A moment hierarchy for spins 3/2 on a polyhedron of 4 triangles, 3 quadrilaterals and 6 pentagons

All 16 sites have spin s = 3/2. H = Σ J Sᵢ·Sⱼ over 27 bonds:
J = 1 on the path 1–2–…–16, 1–3, 1–13, 2–9, 3–15, 4–6, 4–15, 5–9, 7–12, 7–16, 8–11, 10–13, 14–16
It has 4.3×10⁹ states and 6 site symmetries. Enclose its ground-state energy E₀.

Bounds are rounded outwards (lower ones down, upper ones up). Gaps and percentages come from the printed bounds.

Luttinger–Tisza. As a matrix, J + diag(μ) ⪰ 0 for μ = 1.68 on {1,2,5,6,14,16}, 1.99 on {3,4,15}, 3.4 on {7,9,13}, 2.65 on {8,10,12} and 2.92 on {11}. Then H + ½Σ μSᵢ² is a sum of squares, and E₀ ≥ −½Σ μ s(s+1) = −½(6×1.68×3.75 + 3×1.99×3.75 + 3×3.4×3.75 + 3×2.65×3.75 + 2.92×3.75) ≥ −69.600. With s² instead, unentangled states have ⟨H⟩ ≥ −41.760.

Or split H into solvable pieces and their symmetry images, and add up the minima. S(A) sums the spins on the sites A:
  S₇·S(6,8,12,16) ≥ −(3/2)×(6 + 1) = −10.5; likewise S₉·S(2,5,8,10) and S₁₃·S(1,10,12,14)
  S₁₁·S(8,10,12) ≥ −(3/2)×(9/2 + 1) = −8.25
  0.5 S(1,2,3)² ≥ 0.5×(1/2)×(3/2) = 0.375; likewise S(4,5,6)² and S(14,15,16)²
  0.5 S(3,4,15)² ≥ 0.5×(1/2)×(3/2) = 0.375
Subtract the squares' s(s+1) terms, 6×3.75 = 22.5. So E₀ ≥ −3×10.5 − 8.25 + 3×0.375 + 0.375 − 22.5 = −60.75. Luttinger–Tisza's optimum would make S₁₁·S(8,10,12) ≈ −10.9, below its minimum.

Matrix-product states of spin 1 keeping 10, 30, 100 and 300 multiplets (23 s) certify E₀ ≤ −48.845, −49.962, −50.617 and −50.778. From below, minimize ⟨H⟩ over moments that obey ⟨O†O⟩ ≥ 0 for O in a growing span of operators, and two commutator conditions that any ground state meets. Quadratics are Sᵢ·Sⱼ, Sᵢ×Sⱼ and the symmetric traceless tensors SᵢᵃSⱼᵇ (also with i = j). Gaps are relative to the best trial energy, −50.778:
  the identity and the 16 spins, which is Luttinger–Tisza with the best μ (26 moments, <0.1 s): E₀ ≥ −69.412, gap 37%
  + quadratics on the 27 bonds (284 moments, 0.1 s): E₀ ≥ −53.999, gap 6.3%
  + quadratics on 75 pairs within distance 2 (1061 moments, 1 s): E₀ ≥ −53.212, gap 4.8%
  + quadratics on all 120 pairs (1302 moments, 3 s): E₀ ≥ −52.800, gap 4.0%
  + ⟨[H, Sᵢ·Sⱼ×Sₖ]⟩ = 0 (1302 moments, 4 s): E₀ ≥ −52.710, gap 3.8%
  + ⟨[O†, [H, O]]⟩ ≥ 0 (1302 moments, 9 s): E₀ ≥ −52.474, gap 3.3%
So −3.2797 ≤ E₀/16 ≤ −3.1736. Entanglement gains at least −41.76 + 50.778 = 9.018, and the enclosure's width, 1.696, is 19% of that.

The quadratics gain 16.612 in reaching −52.800. That bound falls to −54.570 (11% of the gain lost) without Sᵢ·Sⱼ, falls to −63.564 (65% of the gain lost) without Sᵢ×Sⱼ and falls to −52.835 (under 1% of the gain lost) without the tensors.

Uncertified mean ⟨Sᵢ·Sⱼ⟩ in the last relaxation (trial state in brackets), for 42 of the 120 pairs:
  distance 1: −1.47 (−1.41) on 3 pairs like 1–2, −1.58 (−1.53) on 6 pairs like 1–3, −2.19 (−2.07) on 6 pairs like 1–13, −1.36 (−1.27) on 3 pairs like 3–4, −2.23 (−2.22) on 6 pairs like 7–8, −2.65 (−2.63) on 3 pairs like 8–11
  distance 2: 1.46 (1.44) on 6 pairs like 1–4
  distance 3: −0.81 (−0.74) on 6 pairs like 1–5
  distance 4: 0.37 (0.38) on 3 pairs like 3–11
The pieces' gap of 20% arises as the trial state's unrounded correlations give S₇·S(6,8,12,16) ≈ −8.6 against −10.5, S₁₁·S(8,10,12) ≈ −7.88 against −8.25, 0.5 S(1,2,3)² ≈ 1.17 against 0.375 and 0.5 S(3,4,15)² ≈ 1.8 against 0.375.

With ⟨H⟩ at most the trial energy, quadratics and commutators certify that in any ground state ⟨Sᵢ·Sⱼ⟩, averaged over the 3 pairs like 3–4, is in [−1.77, −0.31], out of [−3.75, 2.25]. Likewise S(S+1) ≤ 19.5, so the total spin is at most 3.